The Neumann gap of a polyomino of 21 squares

· · · A · · B ·
· · · C D E F ·
· · · G H I J K
L M N O · P Q ·
· R S · · T U ·

With ∂ψ/∂n = 0 on the boundary of these 21 unit squares, the continuum −∇² has λ₁ = 0. Bound λ₂. How good are the upper bounds from its area and moments?

Bounds are rounded outwards (lower ones down, upper ones up). Widths and ratios come from the printed bounds.

Let m be the mean of ψ on a square. Over adjacent pairs, Σ(m − m′)² ≤ ∫|∇ψ|², and the variance within the squares is at most ∫|∇ψ|²/π². Adding the variances between and within them gives 1/λ₂ ≤ 1/a + 1/π², where a is the gap of the squares' graph Laplacian.

Dropping CG, EI, FJ, PQ, RS and TU leaves a tree. Join every pair of squares by its path. By Cauchy–Schwarz, 21/a is at most the largest total length of the paths through one link.

link | smaller side | sizes | each side's summed distances to it | total length
GH | GLMNORS | 7, 14 | 17, 33 | 7×14 + 14×17 + 7×33 = 567
GO | LMNORS | 6, 15 | 11, 47 | 6×15 + 15×11 + 6×47 = 537
HI | IJKPQTU | 7, 14 | 11, 39 | 7×14 + 14×11 + 7×39 = 525
NO | LMNRS | 5, 16 | 6, 62 | 5×16 + 16×6 + 5×62 = 486
DH | ABCDEF | 6, 15 | 9, 42 | 6×15 + 15×9 + 6×42 = 477
IJ | JKQU | 4, 17 | 4, 56 | 4×17 + 17×4 + 4×56 = 360
MN | LMR | 3, 18 | 2, 79 | 3×18 + 18×2 + 3×79 = 327
DE | BEF | 3, 18 | 3, 60 | 3×18 + 18×3 + 3×60 = 288
EF | BF | 2, 19 | 1, 78 | 2×19 + 19×1 + 2×78 = 213
JQ | QU | 2, 19 | 1, 74 | 2×19 + 19×1 + 2×74 = 205
CD | AC | 2, 19 | 1, 63 | 2×19 + 19×1 + 2×63 = 183
IP | PT | 2, 19 | 1, 61 | 2×19 + 19×1 + 2×61 = 179
LM | L | 1, 20 | 0, 98 | 20 + 98 = 118
MR | R | 1, 20 | 0, 98 | 20 + 98 = 118
BF | B | 1, 20 | 0, 97 | 20 + 97 = 117
QU | U | 1, 20 | 0, 93 | 20 + 93 = 113
NS | S | 1, 20 | 0, 83 | 20 + 83 = 103
AC | A | 1, 20 | 0, 82 | 20 + 82 = 102
PT | T | 1, 20 | 0, 80 | 20 + 80 = 100
JK | K | 1, 20 | 0, 76 | 20 + 76 = 96

So a ≥ 1/27 and λ₂ ≥ 0.0368. The full Laplacian has the diagonal (1, 1, 3, 3, 3, 3, 3, 3, 4, 4, 1, 1, 3, 3, 2, 3, 3, 2, 2, 2, 2). With 0.0739 taken off it, the pivots are 0.926, 0.926, 1.85, 2.38, 2.51, 1.45, 2.24, 1.69, 2.44, 2.42, 0.514, 0.926, 1.85, 2.38, 0.677, 2.09, 0.917, 1.14, −0.707, 1.35, 0.0018. Only S's is negative, so a > 0.0739 and λ₂ ≥ 0.0733. From above, try a bilinear ψ with these corner values:

  ·   ·   ·  −1  −1   · −10 −10   ·
  ·   ·   ·  −1  −2  −5  −9 −10   ·
  ·   ·   ·   1  −1  −5  −9 −10 −11
 22  21  18   9   4  −7 −10 −11 −11
 22  21  18  14  10 −11 −11 −11   ·
  ·  20  19  18   · −12 −12 −12   ·

Summed from A to U, ∫|∇ψ|² = (4 + 4 + 28 + 76 + 96 + 6 + 336 + 400 + 88 + 12 + 4 + 6 + 54 + 316 + 304 + 60 + 4 + 28 + 84 + 6 + 6)/6 = 961/3, ∫ψ² = (58 + 3424 + 34 + 418 + 1812 + 3252 + 546 + 370 + 2206 + 3606 + 4162 + 16644 + 13716 + 7984 + 3232 + 3450 + 4162 + 13702 + 10752 + 4764 + 4764)/36 = 51529/18 and ∫ψ = −3/4. Without its mean, ψ gives λ₂ ≤ 0.112. On triangles of diameter h, Crouzeix–Raviart elements with Liu's correction, and conforming linear ones, give these lower and upper bounds:

h | edges | lower | upper | width/upper | time
1 | 142 | 0.085 | 0.113 | 25% | 8 ms
1/2 | 536 | 0.092 | 0.104 | 12% | 20 ms
1/4 | 2080 | 0.0950 | 0.0994 | 4.4% | 50 ms
1/8 | 8192 | 0.0962 | 0.0980 | 1.8% | 0.3 s (also bounding λ₃ to λ₆)

From the picture's lower left corner, the centroid is (187/42, 31/14), the variances of x and y are 6779/1764 and 953/588, and their covariance is 103/147. So 4x + y, less its mean, gives λ₂ ≤ 0.248, which is 2.5 times the table's 0.0980. The disc of equal area (Szegő–Weinberger) gives 1.8412²π/21 ≤ 0.508, or 5.2 times.